Bounds from concavity in the depleted Kondo model on the dimerized chain at n = 4/3

Spin-½ electrons move on an infinite one-dimensional lattice with sites A and B in each cell. Each site i of kind B also has a localized spin ½, labelled i′. Each cell's bonds, with the far end's cell offset in brackets, are of two types:
  α (strong): A–B, with t = 1
  β (weak): B–A(1), with t = 0.7
Each site has two bonds.

  H = −Σ_bonds t T_ij + Σ_sites J_K S_i·S_i′,

with T_ij = Σ_σ (c†_iσ c_jσ + h.c.), n_i = n_i↑ + n_i↓ and S_i the spin at i. Here J_K = 0 on A; J_K = 3 on B. There are n = 4/3 electrons per site, or 8/3 per cell, and e is the ground-state energy per site. Let x = 3 be the value of J_K where it is not zero. What do energy bounds at other values of x prove about w = ⟨∂H/∂x⟩ per site, in any ground state at x = 3?

Bounds on e and w are rounded outwards (lower ones down, upper ones up). Gaps come from the printed numbers.

Here w = 0.5⟨S_i·S_i′ on B⟩, averaged over equivalent terms. The ground state at x = 3 is a trial state at any other x, so e(x) ≤ e(3) + (x − 3)w. A lower bound at a larger x therefore limits w from below, and one at a smaller x from above.

Lower bounds come from Anderson's argument. In a symmetry-averaged state equivalent terms have equal means, so one cell of H − μ Σ n_i has the same mean as any cluster operator h with the same total coefficient for each type of term. That mean is at least the lowest level of h over all particle numbers. The coefficients are optimized on the sites A0 B0 A1, and then on A0 B0 A1 B1 A2, there with T_ij and S_i·S_j allowed on further pairs, in 0.4 s a point. Sites are named by position, so B1 is site B of cell 1. Upper bounds are from matrix-product states of bond dimension up to 56. The gap between the two is given relative to the energy that the upper bound gains over uncorrelated sites, filled at random so as to minimize just the on-site terms.

At x = 3, with sites numbered from 1 as listed, the coefficients on three sites, at μ = 0.44, round to
  h = −T_12 − 0.7 T_23 + 3 S_2·S_2′ − 0.28 n_1 − 0.16 n_3 − 0.44 n_2.
With 0, 1, 2, … electrons the lowest levels are about 0.00, −3.19, −3.74, −3.96, −4.142, −4.139, −1.76. The proved minimum gives e ≥ [−4.1417 + 0.44 × 8/3]/2 ≥ −1.4842. A separate certificate, not shown, has less rounded coefficients, and its own minimum over all particle numbers gives −1.4839.

At x = 6, the coefficients on three sites, at μ = 0.09, round to
  h = −T_12 − 0.7 T_23 + 6 S_2·S_2′ − 0.05 n_1 − 0.04 n_3 − 0.09 n_2.
The levels are about 0.00, −4.90, −5.00, −5.040, −5.082, −5.082, −0.36. The proved minimum gives e ≥ [−5.0825 + 0.09 × 8/3]/2 ≥ −2.4213. A separate certificate with less rounded coefficients gives −2.4212.

The table's other lower bounds, including all those on 5 sites, come from separate certificates that are not shown. Unless stated otherwise, what follows uses the better lower bound in each row.
x | lower bound, 3 sites | lower bound, 5 sites | upper bound | uncorrelated sites | gap
0 | −1.1334 | −0.9867 | – | – | –
0.75 | −1.1475 | −1.0205 | – | – | –
1.5 | −1.2034 | −1.1153 | −1.0875 | −0.5625 | 5.3%
2.25 | −1.3167 | −1.2691 | – | – | –
3 | −1.4839 | −1.4615 | −1.4509 | −1.1250 | 3.3%
4.5 | −1.9205 | −1.9153 | – | – | –
6 | −2.4212 | −2.4195 | −2.4173 | −2.2500 | 1.3%
9 | −3.4871 | −3.4868 | – | – | –
12 | −4.5836 | −4.5834 | – | – | –

The chords from x = 3 are:
  to 0: w ≤ (−1.4509 + 0.9867)/3 ≤ −0.154
  to 0.75: w ≤ (−1.4509 + 1.0205)/2.25 ≤ −0.191
  to 1.5: w ≤ (−1.4509 + 1.1153)/1.5 ≤ −0.223
  to 2.25: w ≤ (−1.4509 + 1.2691)/0.75 ≤ −0.242
  to 4.5: w ≥ (−1.9153 + 1.4509)/1.5 ≥ −0.310
  to 6: w ≥ (−2.4195 + 1.4509)/3 ≥ −0.323
  to 9: w ≥ (−3.4868 + 1.4509)/6 ≥ −0.340
  to 12: w ≥ (−4.5834 + 1.4509)/9 ≥ −0.349
So −0.310 ≤ w ≤ −0.242, from x = 4.5 and 2.25. The trial state has −0.281 (uncertified). With three sites the range is −0.314 to −0.178.

At x = 1.5 the best chords go to 2.25 and 0.75: w ≥ (−1.2691 + 1.0875)/0.75 ≥ −0.243 and w ≤ (−1.0875 + 1.0205)/0.75 ≤ −0.089, against −0.193 in the trial state.
At x = 6 the best chords go to 9 and 4.5: w ≥ (−3.4868 + 2.4173)/3 ≥ −0.357 and w ≤ (−2.4173 + 1.9153)/1.5 ≤ −0.334, against −0.347 in the trial state.
Thus w falls by at least 0.091 from x = 1.5 to 6. Concavity also fills in the table: e(3.75) is at least the average of −1.4615 and −1.9153, so at least −1.6884, and at most −1.4509 + 0.75 × (−0.242) ≤ −1.6324.